Quantum Max Cut on a graph with 12 vertices and 18 edges

On 12 qubits, hᵢⱼ = (1 − SWAPᵢⱼ)/2 projects on a singlet. Bound the top eigenvalue λ of Σ hᵢⱼ over the 18 edges 1–2, 1–3, 2–3, 2–11, 3–4, 3–9, 4–5, 4–6, 5–6, 6–7, 6–11, 7–8, 7–9, 8–9, 9–10, 10–11, 10–12, 11–12.

Bounds are rounded outwards (lower ones down, upper ones up). Percentages come from the printed bounds, and the share of λ that the matching achieves is rounded down.

Any state's score bounds λ from below. A maximum cut, {1,4,5,7,9,11,12} | {2,3,6,8,10}, misses 2–3, 4–5, 7–9, 11–12, and scores 14/2 as a product state. Singlets on the matching 1–2, 3–4, 5–6, 7–8, 9–10, 11–12 leave 1/4 on the other edges, and score 6 + 12/4 = 9.

From above, a star of d edges has Σh ≤ (d+1)/2, so the positive parts of 2⟨h⟩ − 1 form a fractional matching. Its dual, yᵢ + yⱼ ≥ 1 with y = 1/2 on every vertex, gives λ ≤ (18 + 6)/2 = 12.

Squares of Hermitian operators are nonnegative, and expand by h² = h and {hᵢⱼ, hᵢₖ} = (hᵢⱼ + hᵢₖ − hⱼₖ)/2. Images are under the 4 symmetries generated by (1 5 8 12)(2 4 7 10)(3 6 9 11).
  (4 − 2h₁,₂ − h₂,₃ − 3h₂,₁₁)² = 16 − 8h₁,₂ − 4.5h₂,₃ − 10.5h₂,₁₁ − h₁,₃ − 3h₁,₁₁ − 1.5h₃,₁₁, weight 12, 4 images
  (8 − 2h₁,₃ − h₂,₃ − 5h₃,₄ − 4h₃,₉)² = 64 − 18h₁,₃ − 9.5h₂,₃ − 37.5h₃,₄ − 32h₃,₉ − h₁,₂ − 5h₁,₄ − 4h₁,₉ − 2.5h₂,₄ − 2h₂,₉ − 10h₄,₉, weight 5, 4 images
  (3 − 2(h₁,₂ + h₁,₃ + h₂,₃))² = 9 − 6(h₁,₂ + h₁,₃ + h₂,₃), weight 36, 4 images
The weighted sum is ≥ 0, with constant 4×12×16 + 4×5×64 + 4×36×9 = 3344. Dropping non-edges, each coefficient of −h should reach 318:
  1–2, 4–5, 7–8, 10–12: 12×8 + 5×1 + 36×6 = 317, short by 1 each
  1–3, 5–6, 8–9, 11–12: 12×1 + 5×18 + 36×6 = 318
  2–3, 4–6, 7–9, 10–11: 12×4.5 + 5×9.5 + 36×6 = 317.5, short by 0.5 each
  2–11, 3–4, 6–7, 9–10: 12×10.5 + 5×37.5 = 313.5, short by 4.5 each
  3–9, 6–11: 2×5×32 = 320
Since h ≤ 1, λ ≤ (3344 + 24)/318 < 10.5912.

Diagonalization certifies 9.6760 ≤ λ ≤ 9.6761. Measured from the lower end, the stars are 24% off and these squares 9.5%. At level k of a hierarchy, a semidefinite program finds the best sum of squares of degree-k polynomials in Paulis or swaps:
  Pauli level 1 (18 moments): λ ≤ 13.3342, 38% off
  swap level 1 (402 moments, 0.1 s): λ ≤ 9.9823, 3.2% off
  Pauli level 2 (402 moments, 0.3 s): λ ≤ 9.8064, 1.3% off
  swap level 1 plus products of two edges (1493 moments, 3 s): λ ≤ 9.6771, 0.011% off

Uncertified ⟨h⟩ at swap level 1 (in brackets, the top eigenstate), for one edge of each symmetry class: 0.68 (0.75) on 1–2, 0.49 (0.41) on 1–3, 0.31 (0.27) on 2–3, 0.71 (0.65) on 2–11, 0.62 (0.67) on 3–9.

Total spin 6 scores 0. For each lower total spin S, the top eigenvalue, and its bound from swap level 1 with ⟨hS²⟩ = S(S+1)⟨h⟩ imposed:
  S = 5, irrep [11,1], dimension 12 − 1 = 11: x/2 ≈ 2.928, where x³ − 10x² + 27x − 16 = 0; bound 3.046
  S = 4, irrep [10,2], dimension 66 − 12 = 54: 5.733; bound 5.893
  S = 3, irrep [9,3], dimension 220 − 66 = 154: 7.419; bound 7.896
  S = 2, irrep [8,4], dimension 495 − 220 = 275: 8.708; bound 9.156
  S = 1, irrep [7,5], dimension 792 − 495 = 297: 9.413; bound 9.876
  S = 0, irrep [6,6], dimension 924 − 792 = 132: 9.676; bound 9.964
Only S = 0 and 1 have bounds reaching λ.

By the printed squares alone, the matching achieves 9/10.5912 ≥ 84.9% of λ.